Weighted Anderson clusters for the spin-½ Heisenberg chain with pendant triangles

Each cell n ∈ ℤ has spins aₙ, bₙ and cₙ of length ½ (ħ = 1), and

H = Σₙ [aₙ·aₙ₊₁ + aₙ·bₙ + aₙ·cₙ + 0.5 bₙ·cₙ].

Bound the ground-state energy per cell, e, by sharing each coupling among its copies in a finite cluster, equally and then optimally.

Gaps come from the printed, rounded bounds.

If the translates of K add up to H, then e is at least K's lowest level. All bounds are verified and rounded outwards. On the consecutive sites a₁, b₁, c₁, a₂ (written a₁…a₂), equal shares give

K = a₁·a₂ + a₁·b₁ + a₁·c₁ + (1/2) b₁·c₁.

For total spin 0, with a₁ + b₁ of length 0 or 1, the matrix is [[−3/4, √3/8], [√3/8, −1]]. The sectors of K begin at −1.125 for total spin 0 (2 multiplets), −1.125 for 1 (3) and 0.875 for 2 (1). So e ≥ −1.125.

On a₁…a₃, equal shares give

K = (1/2) (a₁·a₂ + a₂·a₃ + a₁·b₁ + a₂·b₂ + a₁·c₁ + a₂·c₂) + (1/4) (b₁·c₁ + b₂·c₂).

The sectors of K begin at −1.079 for total spin ½ (14 multiplets), −1.020 for 3/2 (14), −0.440 for 5/2 (6) and 0.875 for 7/2 (1). The lowest is a root of 512λ³ + 320λ² − 296λ − 49. So e ≥ −1.079.

The lowest multiplet has ⟨a₁·a₂⟩ = −0.24 and ⟨a₂·a₃⟩ = −0.40; ⟨a₁·b₁⟩ = −0.48 and ⟨a₂·b₂⟩ = −0.40; ⟨a₁·c₁⟩ = −0.48 and ⟨a₂·c₂⟩ = −0.40. To first order, moving part of a positive coupling to a copy with a higher mean raises the level. Optimizing and rounding gives

K = 0.5 a₁·a₂ + 0.5 a₂·a₃ + 0.1 a₁·b₁ + 0.9 a₂·b₂ + 0.1 a₁·c₁ + 0.9 a₂·c₂ + 0.5 b₂·c₂.

The sectors of K begin at −1.047 for total spin ½, −1.014 for 3/2, −0.912 for 5/2 and 0.875 for 7/2. So e ≥ −1.047.

Matrix-product states of bond dimension χ give e ≤ −0.980 (χ = 2), −0.999 (χ = 4), −1.007 (χ = 8) and −1.009 (χ = 16 to 48). For 13 of the 28 clusters tried, picked by their results, the table has the lower bound with equal shares, that level's total spin, and the bound with optimized shares. A gap is the distance to −1.009 as a fraction of |e| ≈ 1.009.

cluster | spins | states | equal shares | total spin | gap | optimized | gap | time
a₁…a₂ | 4 | 16 | −1.125 | degenerate | 11% | −1.125 | 11% | 0.01 s
c₁…a₃ | 5 | 32 | −1.125 | degenerate | 11% | −1.125 | 11% | 0.01 s
a₁…c₂ | 6 | 64 | −1.125 | degenerate | 11% | −1.125 | 11% | 0.01 s
a₁…a₃ | 7 | 128 | −1.079 | ½ | 6.9% | −1.047 | 3.8% | 0.04 s
c₁…a₄ | 8 | 256 | −1.079 | degenerate | 6.9% | −1.047 | 3.8% | 0.05 s
a₁…c₃ | 9 | 512 | −1.057 | ½ | 4.8% | −1.037 | 2.8% | 0.05 s
a₁…a₄ | 10 | 1024 | −1.052 | 1 | 4.3% | −1.029 | 2.0% | 0.2 s
b₁…b₄ | 10 | 1024 | −1.304 | 0 | 29% | −1.047 | 3.8% | 0.5 s
c₁…c₄ | 10 | 1024 | −1.057 | degenerate | 4.8% | −1.037 | 2.8% | 0.06 s
a₁…b₄ | 11 | 2048 | −1.098 | ½ | 8.8% | −1.029 | 2.0% | 0.5 s
a₁…c₄ | 12 | 4096 | −1.046 | 0 | 3.7% | −1.028 | 1.9% | 0.9 s
a₁…a₅ | 13 | 8192 | −1.045 | ½ | 3.6% | −1.022 | 1.3% | 4 s
c₁…a₆ | 14 | 16384 | −1.045 | degenerate | 3.6% | −1.022 | 1.3% | 12 s

So −1.022 ≤ e ≤ −1.009. The lower bound comes from the row a₁…a₅, by a separate certificate that is not printed. Optimized, a₁…c₃ already beats the −1.045 of 13 spins with equal shares. The cluster b₁…b₄, which cuts a₁·a₂, a₁·b₁, a₁·c₁ on the left and a₄·a₅, a₄·c₄, b₄·c₄ on the right, leaves an optimized gap of 0.038, which is 1.9 times the 0.020 of a₁…a₄, which cuts a₀·a₁ on the left and a₄·a₅, a₄·b₄, a₄·c₄ on the right. On a₁…b₄ optimizing gains 0.069. With the rest kept equal, reweighting aₙ·aₙ₊₁, aₙ·bₙ and aₙ·cₙ alone recovers 97% of the unrounded gain; bₙ·cₙ alone, 0.6% (separate gains need not add up).

On a₁…a₅, the rounded shares below, listed from left to right, prove e ≥ −1.025. This cluster's −1.022 in the table above uses the shares before rounding. At the optimum, some state of the lowest level gives all copies of a term one mean. The means are uncertified.

term | copies' means at equal shares | new shares | common mean at the optimum | trial state
aₙ·aₙ₊₁ | −0.24, −0.21, −0.23, −0.40 | 0.16, 0.4, 0.35, 0.09 | −0.238 | −0.218
aₙ·bₙ | −0.48, −0.46, −0.46, −0.40 | 0.03, 0.31, 0.45, 0.21 | −0.454 | −0.458
aₙ·cₙ | −0.48, −0.46, −0.46, −0.40 | 0.03, 0.31, 0.45, 0.21 | −0.454 | −0.458
bₙ·cₙ | 0.25, 0.25, 0.25, 0.25 | 0.01, 0.03, 0.34, 0.12 | 0.250 | 0.250

Periodic rings have the uncertified energies per cell −0.9611 for 3 cells (above [−1.022, −1.009]), −1.0203 for 4 (inside) and −0.9951 for 5 (above).

With coupling J on bₙ·cₙ, the cluster a₁…a₃ has these rounded best shares. The upper bounds use χ ≤ 16.

J | equal-share bound | shares of aₙ·aₙ₊₁ | aₙ·bₙ | aₙ·cₙ | bₙ·cₙ | e ≥ | e ≤
0.25 | −1.142 | 0.5, 0.5 | 0.1, 0.9 | 0.1, 0.9 | −0.1, 0.35 | −1.110 | −1.071
0.75 | −1.115 | 0.5, 0.5 | 0.375, 0.625 | 0.375, 0.625 | 0.375, 0.375 | −1.0625 | −1.005
1 | −1.25 | 0.5, 0.5 | 0.5, 0.5 | 0.5, 0.5 | 0.5, 0.5 | −1.25 | −1.192
1.5 | −1.625 | 0.5, 0.5 | 0.5, 0.5 | 0.5, 0.5 | 0.75, 0.75 | −1.625 | −1.567